Grand potential of free fermions on the pyrochlore lattice with two types of bond at T = 1

The infinite pyrochlore lattice has sites A, B, C and D in each cell (r₁,r₂,r₃). With a bare letter meaning cell 0, the bonds of type 1 are the translates of A–B, A–C, A–D, B–C, B–D and C–D; those of type 2 are the translates of A–B(−1,0,0), A–C(0,−1,0), A–D(0,0,−1), B–C(1,−1,0), B–D(1,0,−1) and C–D(0,1,−1). Spinless fermions hop with the one-particle matrix h, whose elements are −2 on type 1 and −1 on type 2, with site energies 1 on A and −1 on B, C, D measured from the chemical potential. With Boltzmann's constant 1, bound W = −1/4 − T ln 2 − Ω, where Ω is the grand potential per site.

Bounds are rounded outwards (lower ones down, upper ones up), and the gaps between them come from the printed numbers.

Over h's eigenvalues ε, Ω = ⟨ε⟩/2 − T⟨ln 2cosh(ε/2T)⟩. So W is the mean of g(x) = ln cosh((1/2)√x) over the spectrum of x = h². As a sum of T ln(1 + x/ν²) over Matsubara frequencies ν, g has derivatives of alternating sign. The largest absolute row sum of h is 10, so x ≤ 100.

Summing the squares in a row of hᵏ gives the diagonal of h²ᵏ.
At A, h²: 3×2² + 4×1² = 16; h⁴: 16² + 3×8² + 21×2² = 532; h⁶: 3×78² + 38² + 3×34² + 12×14² + 6×10² + 6×6² + 21×4² + 21×2² = 26752; h⁸: 532² + 3×504² + 3×216² + 6×144² + 6×140² + 6×120² + 12×56² + 6×52² + 6×44² + 3×40² + 6×28² + 6×24² + 6×20² + 3×16² + 24×8² + 54×4² = 1597456.
At B, C and D, h²: 3×2² + 4×1² = 16; h⁴: 16² + 2×12² + 8² + 2×4² + 19×2² = 716; h⁶: 3×90² + 78² + 2×38² + 34² + 8×18² + 10×14² + 6×6² + 21×4² + 21×2² = 39616.

For k = 0, 1, …, the moments mₖ = ⟨xᵏ⟩ begin 1, 16, 670, 36400, 2193832, 141588256, 9641182048, 685253088256. The means of (100 − x)xᵏ begin 84, 930, 30600, 1446168, 77794944, 4517643552.

A Gauss, Radau or Lobatto rule replaces the spectrum by a few weighted nodes with the same moments up to order K, fixing none, one or both ends of x's range as nodes. The others are the roots of a polynomial that is orthogonal under the weight which vanishes at those ends. The rule integrates a Hermite interpolant of g, whose remainder has one sign, so rules with a node at 0 give lower bounds and the others upper bounds.
K = 1: Lobatto gives (21/25) g(0) + (4/25) g(100), so W ≥ 0.689.
   Gauss gives g(16), so W ≤ 1.326.
K = 2: Radau gives (207/335) g(0) + (128/335) g(335/8), so W ≥ 0.972.
   Radau gives (392/415) g(155/14) + (23/415) g(100) ≈ 0.950 + 0.239, so W ≤ 1.189.
K = 3: Lobatto gives (379/680) g(0) + 0.42125 g(1020/31) + (89/4160) g(100) ≈ 0 + 0.9175 + 0.0921, so W ≥ 1.009.
   Gauss, from the roots of 69x² − 4280x + 22250, gives 0.7969 g(5.727) + 0.20312 g(56.302) ≈ 0.4708 + 0.6214, so W ≤ 1.093.
K = 4: Radau, from the roots of 11125x² − 892776x + 12075620, gives 0.43434 g(0) + 0.42903 g(17.22) + 0.13663 g(63.03) ≈ 0 + 0.5995 + 0.4477, so W ≥ 1.047.
   Radau, from the roots of 47375x² − 2583892x + 11349340, gives 0.759620 g(4.81794) + 0.2327 g(49.72) + 0.007712 g(100) ≈ 0.3874 + 0.6593 + 0.0332, so W ≤ 1.080.
K = 5: Lobatto, from the roots of x² − 68.7670x + 707.636, gives 0.3687 g(0) + 0.4510 g(12.60) + 0.17604 g(56.169) + 0.004303 g(100) ≈ 0 + 0.5006 + 0.5378 + 0.0185, so W ≥ 1.056.
   Gauss, from the roots of 874159x³ − 99157392x² + 2748101548x − 9353559728, gives 0.7101 g(3.946) + 0.2240 g(37.86) + 0.065856 g(71.628) ≈ 0.3044 + 0.5344 + 0.2330, so W ≤ 1.072.

Gaps are relative to the last row's midpoint, W ≈ 1.07, and some odd K are skipped.
K | W ≥ | W ≤ | gap/W
6 | 1.0636 | 1.0698 | 0.58%
7 | 1.0647 | 1.0676 | 0.27%
8 | 1.0654 | 1.0669 | 0.14%
10 | 1.06593 | 1.06623 | 0.028%
12 | 1.066076 | 1.066140 | 0.0060%
14 | 1.066092 | 1.066108 | 0.0015%
These rules and 14 exact moments took 0.6 s. The high-temperature series begins 2 − 335/96 + 455/36 − 4661893/80640 ≈ −46.66, with growing terms. Over a range of T, K = 8 gives:
T | W ≥ | W ≤
4 | 0.455142 | 0.455143
2 | 0.756255 | 0.756266
1 | 1.0654 | 1.0669
1/2 | 1.298 | 1.316
1/4 | 1.431 | 1.478

Now reverse the hopping's sign on the B–D(1,0,−1) bonds.
At A, h²: 3×2² + 4×1² = 16; h⁴: 16² + 3×8² + 19×2² = 524; h⁶: 3×78² + 34² + 3×30² + 2×14² + 10×10² + 10×6² + 21×4² + 23×2² = 24288.
At B and D, h²: 3×2² + 4×1² = 16; h⁴: 16² + 2×12² + 8² + 19×2² = 684; h⁶: 2×90² + 82² + 78² + 2×30² + 26² + 7×14² + 10×10² + 3×6² + 21×4² + 25×2² = 34400.
At C, h²: 3×2² + 4×1² = 16; h⁴: 16² + 2×12² + 8² + 21×2² = 692; h⁶: 2×90² + 86² + 78² + 3×30² + 10×14² + 8×10² + 4×6² + 21×4² + 23×2² = 35712.
The moments become 1, 16, 646, 32200, 1737512, 97835136, …, first differing at m₂. With the same K for both models, it takes K = 6 to prove that this raises Ω, by W ≤ 1.0623 against the old bound, W ≥ 1.0636.